Weighted Anderson clusters for the spin-(1, 2) Heisenberg chain

Each cell n ∈ ℤ has spins aₙ and bₙ of lengths 1 and 2 (ħ = 1), and

H = Σₙ [aₙ·bₙ + bₙ·aₙ₊₁].

Bound the ground-state energy per cell, e, by sharing each coupling among its copies in a finite cluster, equally and then optimally.

Gaps and percentage ranges come from the printed, rounded bounds, and the ranges are rounded outwards (lower ends down, upper ends up).

If the translates of K add up to H, then e is at least K's lowest level. All bounds are verified and rounded outwards. On the consecutive sites b₁, a₂, b₂, equal shares give

K = a₂·b₂ + b₁·a₂.

For total spin 3, with b₁ + a₂ of length 1, 2 or 3, the matrix is [[−4, 3√10/5, 0], [3√10/5, −1, 2√15/5], [0, 2√15/5, 1]]. The lowest sectors of K begin at −2 for total spin 0 (1 multiplet), −3 for 1 (3), −4 for 2 (3) and −5 for 3 (3). So e ≥ −5.

On the consecutive sites b₁, a₂, b₂, a₃, b₃ (written b₁…b₃), equal shares give

K = (1/2) (a₂·b₂ + a₃·b₃ + b₁·a₂ + b₂·a₃).

The lowest sectors of K begin at −4.054 for total spin 1 (24 multiplets), −4.381 for 2 (33), −4.677 for 3 (33) and −4.9494 for 4 (27). So e ≥ −4.950.

The lowest multiplet has ⟨a₂·b₂⟩ = −2.41 and ⟨a₃·b₃⟩ = −2.54; ⟨b₁·a₂⟩ = −2.54 and ⟨b₂·a₃⟩ = −2.41. To first order, moving part of a positive coupling to a copy with a higher mean raises the level. Optimizing and rounding gives

K = 0.54 a₂·b₂ + 0.46 a₃·b₃ + 0.46 b₁·a₂ + 0.54 b₂·a₃.

The lowest sectors of K begin at −4.097 for total spin 1, −4.401 for 2, −4.682 for 3 and −4.9445 for 4. So e ≥ −4.945.

Matrix-product states of bond dimension χ give e ≤ −4.814 (χ = 2), −4.887 (χ = 4) and −4.893 (χ = 8 to 48). For 6 of the 10 clusters tried, picked by their results, the table has the lower bound with equal shares, that level's total spin, and the bound with optimized shares. A gap is the distance to −4.893 as a fraction of |e| ≈ 4.893.

cluster | spins | states | equal shares | total spin | gap | optimized | gap | time
b₁a₂b₂ | 3 | 75 | −5 | 3 | 2.2% | −5 | 2.2% | 0.01 s
a₁…b₂ | 4 | 225 | −5.191 | 2 | 6.1% | −5 | 2.2% | 0.04 s
b₁…b₃ | 5 | 1125 | −4.950 | 4 | 1.2% | −4.945 | 1.1% | 0.07 s
a₁…b₃ | 6 | 3375 | −5.077 | 3 | 3.8% | −4.944 | 1.0% | 0.2 s
a₁…a₄ | 7 | 10125 | −5.178 | 2 | 5.8% | −4.943 | 1.0% | 0.4 s
b₁…b₄ | 7 | 16875 | −4.931 | 5 | 0.78% | −4.923 | 0.61% | 0.6 s

So −4.923 ≤ e ≤ −4.893. The lower bound comes from the row b₁…b₄, whose shares are listed below. The cluster a₁…a₄, which cuts b₀·a₁ on the left and a₄·b₄ on the right, leaves an optimized gap of 0.050, which is 1.7 times the 0.030 of b₁…b₄, which cuts a₁·b₁ on the left and b₄·a₅ on the right. On a₁…b₃ optimizing gains 0.133. With the rest kept equal, reweighting aₙ·bₙ alone recovers over 99.9% of the unrounded gain; bₙ·aₙ₊₁ alone, under 0.1%.

On b₁…b₄, the rounded shares below, listed from left to right, prove e ≥ −4.923. At the optimum, some state of the lowest level gives all copies of a term one mean. The means are uncertified.

term | copies' means at equal shares | new shares | common mean at the optimum | trial state
aₙ·bₙ | −2.41, −2.45, −2.54 | 0.28, 0.49, 0.23 | −2.462 | −2.447
bₙ·aₙ₊₁ | −2.54, −2.45, −2.41 | 0.23, 0.49, 0.28 | −2.461 | −2.447

The classical energy is −4, so fluctuations deepen it by 22.3 to 23.1%. Linear spin-wave theory gives −4.8729, above [−4.923, −4.893].

With coupling J on bₙ·aₙ₊₁, the cluster b₁…b₃ has these rounded best shares. The upper bounds use χ ≤ 16.

J | equal-share bound | shares of aₙ·bₙ | bₙ·aₙ₊₁ | e ≥ | e ≤
0.25 | −3.326 | 0.34, 0.66 | 0.06, 0.19 | −3.320 | −3.301
0.5 | −3.797 | 0.4, 0.6 | 0.15, 0.35 | −3.793 | −3.758
1.5 | −6.238 | 0.6, 0.4 | 0.8, 0.7 | −6.231 | −6.169
2 | −7.594 | 0.7, 0.3 | 1.2, 0.8 | −7.585 | −7.516